Moment hierarchy for a compass–Heisenberg-type model on a four-coordinated tetragonal net, K = (−1, −1), J = −0.3

Spins 1/2 with Pauli matrices σ = (X, Y, Z) sit on an infinite four-coordinated tetragonal net. Its 3D cell has four sites (A1 to A4), and A4(0,0,1) is A4 shifted by (0,0,1) cells. Each cell's eight bonds form two symmetry classes:
class 1, K₁ = −1: x-bonds A1–A4(0,0,1), A2–A3; y-bonds A1–A2, A3–A4 (making chains)
class 2, K₂ = −1: z-bonds A1–A2(1,0,−1), A1–A4(0,1,2), A2–A3(0,1,−1), A3–A4(−1,0,−1) (making chains)
H = Σ K σᵞᵢσᵞⱼ + J Σ σᵢ·σⱼ counts each bond once, with J = −0.3. Here γ is the bond's own axis. Bound the ground-state energy per site, e.

Bounds and proved ranges are rounded outwards (lower ends down, upper ends up), and a tiny safety margin can shift even round values. Gaps and percentages come from the printed numbers.

Let k₁, k₂ be the means of ⟨σᵞσᵞ⟩ over each class and c₁, c₂ those of ⟨σ·σ⟩ over each class. Then e = −k₁ − k₂ − 0.3 c₁ − 0.3 c₂. A symmetry that permutes the bonds' axes permutes X, Y and Z with them, by a rotation that includes time reversal if the permutation is odd. One bond is diagonal in Bell states, with levels 1.9, 0.7, −1.3, −1.3. Term by term, e ≥ −2 × 1.3 = −2.6000.

Any state bounds e from above. These repeat a unit along the given cell vectors, perhaps with commuting or disjoint gates on top, so that interval arithmetic can evaluate them on the infinite lattice.
optimized unit | repeated by | e ≤
four unentangled spins | (1,0,0) (0,1,0) (0,0,1) | −1.6 + 10⁻⁶
four spins with 8 commuting gates exp(−iθSᶻSᶻ), one a bond, in local axes | (1,0,0) (0,1,0) (0,0,1) | −1.6848
one 16-site cluster | (1,0,0) (0,1,1) (0,1,−3) | −1.6485
one 16-site cluster joined by four 4-site gates | (1,0,0) (0,1,1) (0,1,−3) | −1.6805

The matrix ⟨P†Q⟩ over any list of operators is positive semidefinite in every state. A ground state averaged over symmetries keeps its energy, so entries can be equated under translations and 8 point operations, and many vanish or coincide by spin symmetries and time reversal. Optimizing over the remaining entries, or moments, is a semidefinite program, whose dual certificate is verified in interval arithmetic. The list is centred on A1, with 1 included, and reach is the sum of an operator's sites' distances from the centre, in bonds. For example, with A1, A4(0,0,1), A2, A2(1,0,−1) as sites 0 to 3, the matrix's real part includes
P \ Q | X₀ | X₁ | X₂ | iZ₀Y₂ | iZ₀Y₃
X₀ | 1 | k₁ | ⟨X₀X₂⟩ | k₁ | ⟨Y₀Y₃⟩
X₁ | k₁ | 1 | ⟨X₁X₂⟩ | 0 | 0
X₂ | ⟨X₀X₂⟩ | ⟨X₁X₂⟩ | 1 | −⟨Z₀Z₂⟩ | 0
iZ₀Y₂ | k₁ | 0 | −⟨Z₀Z₂⟩ | 1 | ⟨Y₂Y₃⟩
iZ₀Y₃ | ⟨Y₀Y₃⟩ | 0 | 0 | ⟨Y₂Y₃⟩ | 1

rung | operators added (how many) | moments | e ≥ | relative gap to −1.6848 | uncertified k₁, k₂, c₁, c₂ | seconds
1 | X, Y, Z to reach 1 (15); H's own bond strings to reach 1 (12) | 16 | −1.7870 | 6.1% | 0.36, 0.86, 0.95, 0.96 | <0.1
2 | X, Y, Z to reach 2 (51) | 126 | −1.7870 | 6.1% | 0.36, 0.86, 0.95, 0.96 | <0.1
3 | other Pauli strings on bonds to reach 1 (24) | 126 | −1.7252 | 2.4% | 0.25, 0.91, 0.95, 0.95 | <0.1
4 | products of spins two steps apart to reach 2 (162) | 775 | −1.7114 | 1.6% | 0.23, 0.91, 0.95, 0.94 | 0.3
5 | three-spin products to reach 2 (162) | 775 | −1.6999 | 0.90% | 0.22, 0.92, 0.95, 0.94 | 0.3
6 | H's own bond strings to reach 3 (48); other Pauli strings on bonds to reach 3 (96); three-spin products to reach 3 (486) | 2869 | −1.6915 | 0.40% | 0.19, 0.93, 0.96, 0.95 | 6
Three-spin products live on connected triples.

Starting from rung 5's −1.6999, each group of operators is either dropped or extended by one shell, and the extensions' gains were used to choose rung 6:
operators | e ≥ if dropped | next reach (how many) | moments | e ≥ if extended
X, Y, Z | −1.6999 | not run | – | –
H's own bond strings | −1.6999 | 3 (48) | 1675 | −1.6976
other Pauli strings on bonds | −1.6999 | 3 (96) | 1969 | −1.6952
products of spins two steps apart | −1.7176 | not run | – | –
three-spin products | −1.7114 | 3 (486) | 2869 | −1.6915
Dropping products of spins two steps apart costs most, 0.0177 or 117% of that rung's gap. Of the extensions that were run, that of three-spin products gains most, 0.0084 or 56% of that rung's gap. Adding other Pauli strings on bonds gained 0.0618 at first, but none of that is lost by dropping them now.

Rung 6 raises the −2.6000 found by hand to −1.6915, with a separate certificate that isn't printed. So −1.6915 ≤ e ≤ −1.6848, which is 0.0848 to 0.0915 below the unentangled state's −1.6. Diagonalizing 16 sites with periods (1,0,0) (0,1,2) (0,1,−2) gives an uncertified −1.6863. Minimizing and maximizing a mean under rung 5 and e ≤ −1.6848 bounds it too.
symmetry-averaged mean | rung 6, uncertified | best trial state | proved range
k₁ | 0.190 | 0.167 | 0.128 to 0.313
k₂ | 0.929 | 0.944 | 0.832 to 0.969
c₁ | 0.962 | 0.971 | not run
c₂ | 0.946 | 0.944 | 0.865 to 0.984

At other values of J, rung 5 and a state with commuting gates, its repeating unit and angles chosen afresh for each row, give these bounds, beside the rung's uncertified means:
J | e ≥ | e ≤ | relative gap | k₁ | k₂ | c₁ | c₂
−0.9 | −2.8621 | −2.8528 | 0.33% | 0.13 | 0.96 | 0.98 | 0.98
−0.7 | −2.4707 | −2.4604 | 0.42% | 0.15 | 0.96 | 0.98 | 0.97
−0.5 | −2.0824 | −2.0706 | 0.57% | 0.18 | 0.94 | 0.97 | 0.96
−0.1 | −1.3314 | −1.3060 | 1.9% | 0.29 | 0.86 | 0.88 | 0.89
0.1 | −1.1008 | −1.0822 | 1.7% | 0.28 | 0.87 | −0.33 | 0.84
0.5 | −1.0001 | −0.9999 | 0.020% | 0.33 | 0.33 | −0.33 | −0.33